Weighted clusters for a compass–Γ-type model on the pyrochlore lattice, K = (1, 1), Γ = 1

Spins 1/2 with Pauli matrices σ = (X, Y, Z) sit on the infinite pyrochlore lattice (corner-sharing tetrahedra). Its 3D cell has four sites (A1 to A3, B), and A2(0,0,−1) is A2 shifted by (0,0,−1) cells. Each cell's twelve bonds form two symmetry classes:
class 1, K₁ = 1: x-bonds A1–A2, A1–A3, A2–A3; y-bonds A1–A2(0,0,−1), A1–A3(1,0,0), A2–A3(1,0,1) (making sheets)
class 2, K₂ = 1: x-bonds A1–B(0,1,0), A2–B(0,1,1), A3–B(−1,1,0); y-bonds A1–B, A2–B, A3–B (making a connected net)
H = Σ K σᵞᵢσᵞⱼ + Γ Σ (σᵅᵢσᵝⱼ + σᵝᵢσᵅⱼ) counts each bond once, with Γ = 1. Here γ is the bond's own axis, and α and β are the other two. Bound the ground-state energy per site, e.

Bounds are rounded outwards (lower ones down, upper ones up), and a tiny safety margin can shift even round values. Unless stated otherwise, gaps and percentages come from the printed numbers.

Let k₁, k₂ be the means of ⟨σᵞσᵞ⟩ over each class and g₁, g₂ those of ⟨σᵅσᵝ + σᵝσᵅ⟩ over each class. Then e = 1.5 k₁ + 1.5 k₂ + 1.5 g₁ + 1.5 g₂. A symmetry that permutes the bonds' axes permutes X, Y and Z with them, by a rotation that includes time reversal if the permutation is odd. One bond is diagonal in Bell states, with levels −1, −1, −1, 3. Term by term, e ≥ −3 × 1 = −3.0000.

Any state bounds e from above. These repeat a unit along the given cell vectors, perhaps with commuting or disjoint gates on top, so that interval arithmetic can evaluate them on the infinite lattice.
optimized unit | repeated by | e ≤
16 unentangled spins | (1,0,0) (1,−2,0) (0,1,2) | −2.2382
eight spins with 24 commuting gates exp(−iθSᶻSᶻ), one a bond, in local axes | (1,0,0) (1,−1,1) (0,1,1) | −2.2478
one 16-site cluster | (1,1,2) (1,1,0) (1,−1,0) | −2.2429
one 16-site cluster joined by four 4-site gates | (1,1,2) (1,1,0) (1,−1,0) | −2.2486

For Anderson's cluster bound, spread one cell's total couplings, 6 for k₁, 6 for k₂, 6 for g₁ and 6 for g₂, over the matching terms in a cluster, to make an operator W. Averaged over its symmetry copies, ⟨W⟩ = 4e in the ground state, so e ≥ λ/4 for its lowest eigenvalue λ. The weights can be tuned, and other terms added with weights that cancel over equivalent places, since neither changes that average. These are five of 38 clusters tried with tuned weights, each the best trade-off of bound and simplicity in its size range, except III, picked as a weaker contrast:
I, a triangle with two of its ten neighbours: A1, A2, B, B(0,1,0), B(0,1,1)
II, a class-1 bond with five of its eight neighbours: A1, A2, A3, A3(1,0,0), A3(1,0,1), B(0,1,0), B(0,1,1)
III, B with its six neighbours: B, A1, A2, A3, A1(0,−1,0), A2(0,−1,−1), A3(1,−1,0)
IV, a triangle with five of its ten neighbours: A1, A2, B, A3, A3(1,0,0), A3(1,0,1), B(0,1,0), B(0,1,1)
V, a class-1 triangle with eight of its ten neighbours: A1, A2, A3, B, B(0,1,1), A1(0,0,1), A3(1,0,1), B(0,1,0), B(−1,1,0), A1(−1,0,0), A3(1,0,0)

The table has certified lower bounds on e, with the number of free weights in brackets. The gap is from a row's best bound to the best trial state's energy, relative to that energy's magnitude, 2.2486.
cluster | sites | bonds by class | equal weights | tuned weights | added pair terms | added four-site terms | gap | seconds
I | 5 | 1+4 | −3.0001 | −2.8784 (2) | −2.5649 (15) | none free | 14% | 0.2
II | 7 | 5+4 | −2.7339 | −2.6552 (6) | −2.4326 (49) | not run | 8.2% | 1
III | 7 | 6+6 | −3.0001 | none free | none free | none free | 33% | 0.1
IV | 8 | 5+7 | −2.7588 | −2.6499 (10) | −2.3650 (81) | not run | 5.2% | 6
V | 11 | 8+10 | −2.6892 | −2.5909 (18) | not run | not run | 15% | 11
On IV, tuned weights close 21% of the gap from −2.7588 and added pair terms 56%. The 5 sites of I beat the 7 of III by 0.4352.

Number the sites of IV from 1 to 8. Each row's terms share its weight evenly.
for | terms | equal weight | mean in a ground state of that W | tuned weight
k₁ | 1–2 | 1.2 | 0.060 | 2.53
k₁ | 1–4, 2–4 | 2.4 | −0.035 | 0.9
k₁ | 1–5, 2–6 | 2.4 | −0.171 | 2.57
k₂ | 1–3, 2–3 | 12/7 | −0.365 | 0.79
k₂ | 1–7, 2–8 | 12/7 | −0.138 | 2.76
k₂ | 3–4 | 6/7 | −0.499 | −0.03
k₂ | 5–7, 6–8 | 12/7 | −0.512 | 2.48
g₁ | 1–2 | 1.2 | −0.909 | 2.64
g₁ | 1–4, 2–4 | 2.4 | −0.959 | 0.76
g₁ | 1–5, 2–6 | 2.4 | −0.754 | 2.6
g₂ | 1–3, 2–3 | 12/7 | −0.623 | 0.78
g₂ | 1–7, 2–8 | 12/7 | −0.715 | 2.5
g₂ | 3–4 | 6/7 | −0.454 | 0.04
g₂ | 5–7, 6–8 | 12/7 | −0.328 | 2.68
Equal weights let g₂ be −0.715 on 1–7 but −0.328 on the equivalent 5–7. Tuning gives these two terms the weights 1.25 and 1.34, and both means become −0.596 in a mixture of the tuned W's lowest states. With these rounded weights, interval Cholesky factorization proves W ≥ −10.5993, so e ≥ −2.6499.

That optimum still tells apart operators that the lattice makes equivalent. Added terms equalize the sets (a), (b) and (c) in turn, each the best of up to four tried, using ten of the 71 further free weights.
set | added terms | mean just before its turn | weight
(a) | X₁Y₂, Y₁X₂ | 0.090 | 0
(a) | X₁Y₄, X₂Y₄ | 0.122 | 0.46
(a) | Y₁X₄, Y₂X₄ | −0.102 | −0.72
(a) | X₁Y₅, X₂Y₆ | 0.007 | −0.32
(a) | Y₁X₅, Y₂X₆ | 0.350 | 0.58
(b) | Y₁X₃, Y₂X₃ | 0.366 | 0.55
(b) | X₁Y₇, X₂Y₈ | 0.190 | −1.22
(b) | X₃Y₄ | 0.642 | 0.52
(b) | X₅Y₇, X₆Y₈ | 0.633 | 0.15
(c) | X₁X₃, X₂X₃ | 0.091 | −0.24
(c) | Y₁Y₇, Y₂Y₈ | 0.227 | 0.4
(c) | X₃X₄ | −0.006 | −0.08
(c) | Y₅Y₇, Y₆Y₈ | −0.121 | −0.08
The 14 earlier weights are now 1.79, 2.93, 1.28, 1.94, 2.86, 0.31, 0.89, 1.81, 2.75, 1.44, 2.31, 1.87, 0.74, 1.08. With this rounding, W ≥ −10.0333, so e ≥ −2.5084, a gain of 0.1415. With unrounded weights, the three steps bring 60%, 33% and 7% of the gain. The table's −2.3650 comes from a separate certificate, with all 81 free weights tuned to seven decimals.

The best lower bound is the table's entry for IV with added pair terms, whose certificate isn't printed. So −2.3650 ≤ e ≤ −2.2486, which is 0.0104 to 0.1268 below the unentangled state's −2.2382. Diagonalizing 16 sites with periods (1,1,1) (1,−1,1) (1,−1,−1) gives an uncertified −2.2506.
uncertified mean | optimum of cluster IV | best trial state | difference × coefficient in e
k₁ | −0.0796 | −0.1318 | −0.0783
k₂ | −0.2853 | −0.3672 | −0.1229
g₁ | −0.6853 | −0.6179 | 0.1011
g₂ | −0.5264 | −0.3821 | 0.2165
The last column adds up to 0.1164, which is cluster IV's gap.

Retuning cluster IV, without added terms, at other values of Γ gives these bounds, beside its uncertified means:
Γ | e ≥ | k₁ | k₂ | g₁ | g₂
0.25 | −1.5679 | −0.29 | −0.65 | −0.31 | −0.12
0.5 | −1.7936 | −0.22 | −0.59 | −0.55 | −0.23
0.75 | −2.1617 | −0.14 | −0.43 | −0.73 | −0.44
1.25 | −3.2234 | 0.06 | −0.18 | −0.91 | −0.72
1.5 | −3.8548 | 0.14 | −0.11 | −0.93 | −0.80
2 | −5.1911 | 0.21 | −0.03 | −0.95 | −0.87
Used as a trial state at another Γ, the original ground state has energy e + (1.5 g₁ + 1.5 g₂)(Γ − 1), which can't be below that row's bound. Since e ≤ −2.2486, Γ = 2 gives 1.5 g₁ + 1.5 g₂ ≥ (−5.1911 + 2.2486)/1 ≥ −2.943 and Γ = 0.5 gives 1.5 g₁ + 1.5 g₂ ≤ (−1.7936 + 2.2486)/(−0.5) ≤ −0.910.